Inner projections for two particles on a sphere, with van der Waals repulsion

Two spin-½ fermions on the surface of a sphere in ℝ³ have H = −½(∇₁² + ∇₂²) + V, with V = 30/r⁶ along the chord r, for unit radius. E is the lowest level of symmetry ¹Fᵉ, whose states are functions of r times (ζ₁z₂ − ζ₂z₁)(ζ₁² − ζ₂²), with ζ = x + iy.

Bounds are rounded outwards (lower ones down, upper ones up). Gaps come from the printed numbers.

Write the state as f(r) times the free state with orbital momenta 1 and 3. On f, H = 7 + K + V, and means ⟨…⟩ have the weight r⁵(4 − r²)² on [0, 2]. Here Krᵏ = ¼k(k + 10) rᵏ − k(k + 4) rᵏ⁻², so Kr = −5/r + (11/4)r and Kr² = −12 + 6r². Its levels are 0, 6, 14, … ⟨Krᵏ⟩ = 0 and ⟨r⟩ = 320/231 give ⟨r⁻¹⟩ = 16/21, ⟨r²⟩ = 2, ⟨r³⟩ = 1280/429, ⟨r⁴⟩ = 32/7, ⟨r⁵⟩ = 1024/143, ⟨r⁶⟩ = 80/7, ⟨r⁷⟩ = 4096/221, ⟨r⁸⟩ = 640/21, ⟨r⁹⟩ = 16384/323 and ⟨r¹⁰⟩ = 256/3.

Schwarz's inequality gives V ≥ |g⟩⟨g|/⟨g²/V⟩ for any g. Choosing g = (K − ε)f makes this weaker repulsion solvable: it lifts as many of K's levels above ε as the quadratic form G = ⟨fg⟩ + ⟨g²/V⟩ has negative directions. Try f = 1, with Kf = 0 and 1/V = r⁶/30:
⟨r⁶f²⟩ = ⟨r⁶⟩ = 80/7.
So G = (8/21)ε² − ε, negative from 0 to 2.625. Hence E − 7 ≥ 2.625.

At ε = 3.764, one level must be lifted:
f = 1 + 0.86r − 2.7r²
g = −4.3/r + 28.636 − 0.87204r − 6.0372r²
⟨fg⟩ ≈ ⟨−4.3/r + 24.938 + 35.36492r − 84.104354r² − 2.837484r³ + 16.30044r⁴⟩ ≈ −31.5064
⟨g²/V⟩ ≈ ⟨0.61633333r⁴ − 8.2089867r⁵ + 27.584001r⁶ + 0.065881504r⁷ − 11.500069r⁸ + 0.35097866r⁹ + 1.2149261r¹⁰⟩ ≈ 31.4997.
G ≈ −0.0067 < 0, so E − 7 ≥ 3.764. Bazley's projection on 1, 2, 4, 8 and 16 of K's eigenfunctions gives 2.625, 3.762, 3.787, 3.80651 and 3.80684523.

Building f from the first n of 1, r, r², …, with Rayleigh–Ritz in r, r², r³, …, encloses E − 7. Gaps are relative to V's shift of this level, about 3.81.
n | lower | upper | gap | time
2 | 3.58 | 4.09 | 13% | 9 ms
3 | 3.76 | 3.88 | 3.1% | 10 ms
4 | 3.802 | 3.823 | 0.55% | 10 ms
6 | 3.8061 | 3.8081 | 0.052% | 20 ms
8 | 3.80665 | 3.80705 | 0.010% | 40 ms
12 | 3.806842 | 3.806858 | 0.00042% | 70 ms
16 | 3.80684524 | 3.80684562 | 1.0×10⁻⁵% | 0.12 s
24 | 3.80684543402 | 3.80684543500 | 2.6×10⁻⁸% | 0.26 s
So 10.80684543402 ≤ E ≤ 10.80684543500.